Boundary terms in a cluster bound for the ionic Hubbard model on the Kekulé honeycomb lattice at n = 3/2

Spin-½ electrons move on an infinite two-dimensional lattice with sites A, B, C, D, E and F in each cell. Each cell's bonds, with the far end's cell offset in brackets, are of two types:
  α (in hexagons): A–B, A–F, B–C, C–D, D–E, E–F, with t = 1
  β (between hexagons): A–D(1,0), B–E(0,1), F–C(1,−1), with t = 0.3
Each site has three bonds.

  H = −Σ_bonds t T_ij + Σ_sites [U d_i + ε n_i],

with T_ij = Σ_σ (c†_iσ c_jσ + h.c.), n_i = n_i↑ + n_i↓ and d_i = n_i↑ n_i↓. Here U = 3; ε = 2 on A, C and E; ε = −2 on B, D and F. There are n = 3/2 electrons per site, or 9 per cell, and e is the ground-state energy per site.

Take the cluster A00 B00 C00 D00 E01, with sites numbered 1 to 5 in that order. Sites are named by position, so B10 is site B of cell (1,0). Which equalities between the means of equivalent operators raise its lower bound on e most, starting from equal weights?

Bounds are rounded outwards (lower ones down, upper ones up). Gaps and percentages come from the printed numbers.

Averaging a ground state over the lattice's symmetries keeps its energy and gives equivalent terms equal means. The equivalent sites are A ~ C ~ E and B ~ D ~ F. So if a cluster operator h has the same total coefficient, for each type of term, as one cell of H − μ Σ n_i, then 6e − 9μ = ⟨h⟩, which is at least the lowest level λ of h over all sectors of particle number and Sᶻ. Each bound has its own best μ, and a cluster's means refer to a mixture of the lowest states of h with the right density. The cluster has the bonds α 12 23 34, β 25. Equal weights give
  h = −2(T_12 + T_23 + T_34) − 0.9 T_25 + 3(d_1 + d_3 + d_5) + 4.5(d_2 + d_4) + 2(n_1 + n_3 + n_5) − 3(n_2 + n_4) − μ[(n_1 + n_3 + n_5) + 1.5(n_2 + n_4)],
and e ≥ 0.1223 at μ ≈ 4.91. The largest sector has 100 states. Some of the means that should agree are (uncertified)
  d_1 0.239, d_3 0.184, d_5 0.137;
  n_1 1.215, n_3 1.122, n_5 1.131;
  d_2 0.770, d_4 0.929;
  n_2 1.760, n_4 1.928;
  T_12 0.784, T_23 0.806, T_34 0.500.

Upper bounds come from trial states. Uncorrelated sites, filled at random so as to minimize just the on-site terms, have energy 0.5. A Hartree–Fock state (local spins up to 0.44, hardly any net spin) gives e ≤ 0.2585. Separate strips holding 7/9 of the bonds, in matrix-product states of bond dimension 20, give e ≤ 0.2592. A gap is the distance from a lower bound to 0.2585, relative to the energy 0.5 − 0.2585 = 0.2415 gained over the uncorrelated sites.

If operators O₁ and O₂ are equivalent in the lattice, a multiple of O₁ − O₂ may be added to h, and the best one forces ⟨O₁⟩ = ⟨O₂⟩. We write S_i for the spin at i, X_ij = Σ_σ (c†_iσ c_jσ + h.c.) n_i,−σ, Y_ij = Σ_σ (c†_iσ c_jσ + h.c.)(n_i,−σ − n_j,−σ)², S_ij = ½ c†_i σ c_j + h.c. (σ being the Pauli matrices) and R_kij = c†_k↑ c†_k↓ (c_i↓ c_j↑ + c_j↓ c_i↑) + h.c. For the five types of operator whose means disagree most, among simple ones on up to three orbitals, imposing just the most violated relation gives
  n_4 T_23 − n_2 T_34, with mean 0.662: e ≥ 0.1382;
  d_4 T_23 − d_2 T_34, with mean 0.356: e ≥ 0.1406;
  T_23 − T_34, with mean 0.306: e ≥ 0.1358;
  Y_23 − Y_34, with mean 0.246: e ≥ 0.1525;
  X_12 − X_34, with mean 0.240: e ≥ 0.1365.
Each step below makes such trials and keeps the best, reoptimizing all coefficients. An arrow is a translation, and ~ another symmetry.
step | O₁ | O₂ | their sites | ⟨O₁⟩, ⟨O₂⟩ before | both after | lower bound | its rise as a share of the starting gap
1 | Y_23 | Y_34 | B00 C00 ~ C00 D00 | 0.334, 0.088 | 0.229 | 0.1525 | 22%
2 | T_35 | T_15 | C00 E01 ~ A00 E01 | −0.004, −0.511 | −0.224 | 0.1565 | 2.9%
3 | n_4 T_23 | n_2 T_34 | D00 B00 C00 ~ B00 C00 D00 | 1.373, 1.179 | 1.280 | 0.1583 | 1.3%
4 | X_31 | X_13 | C00 A00 ~ A00 C00 | −0.509, −0.715 | −0.525 | 0.1599 | 1.2%
5 | n_5 | n_3 | E01 ~ C00 | 1.195, 1.119 | 1.146 | 0.1606 | 0.5%
6 | n_4 | n_2 | D00 ~ B00 | 1.874, 1.834 | 1.853 | 0.1740 | 10%
7 | d_3 | d_5 | C00 ~ E01 | 0.202, 0.156 | 0.179 | 0.1878 | 10%
8 | X_43 | X_21 | D00 C00 ~ B00 A00 | 0.584, 0.536 | 0.567 | 0.1895 | 1.2%
9 | S_1·S_35 | S_3·S_15 | A00 C00 E01 ~ C00 A00 E01 | −0.068, −0.114 | −0.092 | 0.1897 | 0.1%
10 | n_4 d_3 | n_2 d_1 | D00 C00 ~ B00 A00 | 0.276, 0.242 | 0.268 | 0.1903 | 0.4%
11 | n_2 S_1·S_5 | n_2 S_3·S_5 | B00 A00 E01 ~ B00 C00 E01 | 0.010, −0.037 | −0.014 | 0.1903 | 0%
12 | R_135 | R_315 | A00 C00 E01 ~ C00 A00 E01 | 0.052, 0.042 | 0.044 | 0.1906 | 0.2%

At step 6 the largest mismatch, 0.063 between n_4 d_3 and n_2 d_1, would have gained 0.0006, against 0.0134 for the one kept. Steps 1, 2, 3, 4, 8, 9, 10, 11 and 12 bring in operators that h did not contain. Rounded to three decimals, the final certificate, at μ = 4.342, adds to h
  0.257(Y_23 − Y_34) + 0.007(T_35 − T_15) − 0.472(n_4 T_23 − n_2 T_34) + 0.197(X_31 − X_13) + 2.294(n_5 − n_3) + 4.51(n_4 − n_2) + 2.996(d_3 − d_5) + 0.236(X_43 − X_21) + 0.112(S_1·S_35 − S_3·S_15) + 0.201(n_4 d_3 − n_2 d_1) − 0.005(n_2 S_1·S_5 − n_2 S_3·S_5) + 0.293(R_135 − R_315).
With 0, 1, 2, … electrons the lowest levels are about 0.00, −14.81, −25.86, −31.91, −36.22, −37.84, −37.934, −37.935, −37.934, −36.92, −34.10. The proved minimum gives e ≥ [−37.9346 + 4.342 × 9]/6 ≥ 0.1905. A separate certificate, not shown, has less rounded coefficients, and its own minimum over all particle numbers gives 0.1906.

Optimizing the weights of H's terms imposes 8 relations and gives 0.1881. Whole families, with P_ij = c†_i↑ c†_i↓ c_j↓ c_j↑ + h.c., add to that:
family | more relations | lower bound | share of that gap closed
+ R_kij | 6 | 0.1904 | 3.3%
+ d_k T_ij | 6 | 0.1902 | 3.0%
+ n_k T_ij | 6 | 0.1901 | 2.8%
+ Y_ij | 3 | 0.1901 | 2.8%
+ X_ij | 8 | 0.1900 | 2.7%
+ n_i d_j | 8 | 0.1899 | 2.6%
+ n_i n_j | 3 | 0.1895 | 2.0%
+ d_i d_j | 3 | 0.1894 | 1.8%
+ n_k S_i·S_j | 6 | 0.1894 | 1.8%
+ P_ij | 3 | 0.1894 | 1.8%
+ T_ij | 1 | 0.1893 | 1.7%
+ S_k·S_ij | 6 | 0.1893 | 1.7%
+ d_k S_i·S_j | 6 | 0.1893 | 1.7%
+ S_i·S_j | 3 | 0.1893 | 1.7%
+ n_k n_i n_j | 1 | 0.1888 | 1.0%
+ the families on up to two orbitals together | 32 | 0.1905 | 3.4%
+ the families on up to three orbitals together | 69 | 0.1915 | 4.8%
The first eight families' largest mismatches at the optimized weights are R_135 0.086 against R_315 0.028; d_2 T_35 −0.161 against d_2 T_15 −0.430; n_2 T_35 −0.306 against n_2 T_15 −0.893; Y_35 −0.083 against Y_15 −0.340; X_35 −0.094 against X_15 −0.324; n_5 d_3 0.194 against n_5 d_1 0.173; n_3 n_5 1.307 against n_1 n_5 1.281; d_1 d_2 0.098 against d_3 d_4 0.090.
The last row took 2 s from a warm start, and the twelve chosen relations reach 99% of its gain over their starting point.

The gap 0.0670 of the best bound splits among the terms of H by the difference of their uncertified means:
term | coefficient per site | mean in the bound | in the best trial state | part of the gap
d_i on A, C and E | 1.5 | 0.1719 | 0.1056 | −0.099
n_i on A, C and E | 1 | 1.1442 | 1.0973 | −0.047
d_i on B, D and F | 1.5 | 0.8594 | 0.9048 | 0.068
n_i on B, D and F | −1 | 1.8558 | 1.9027 | −0.047
T_ij on α bonds | −1 | 0.6085 | 0.4313 | 0.177
T_ij on β bonds | −0.15 | 0.2344 | 0.1356 | 0.015

Result: 0.1915 ≤ e ≤ 0.2585, a gap of 28%. The lower bound comes from adding the families on up to three orbitals together, by a separate certificate that is not shown.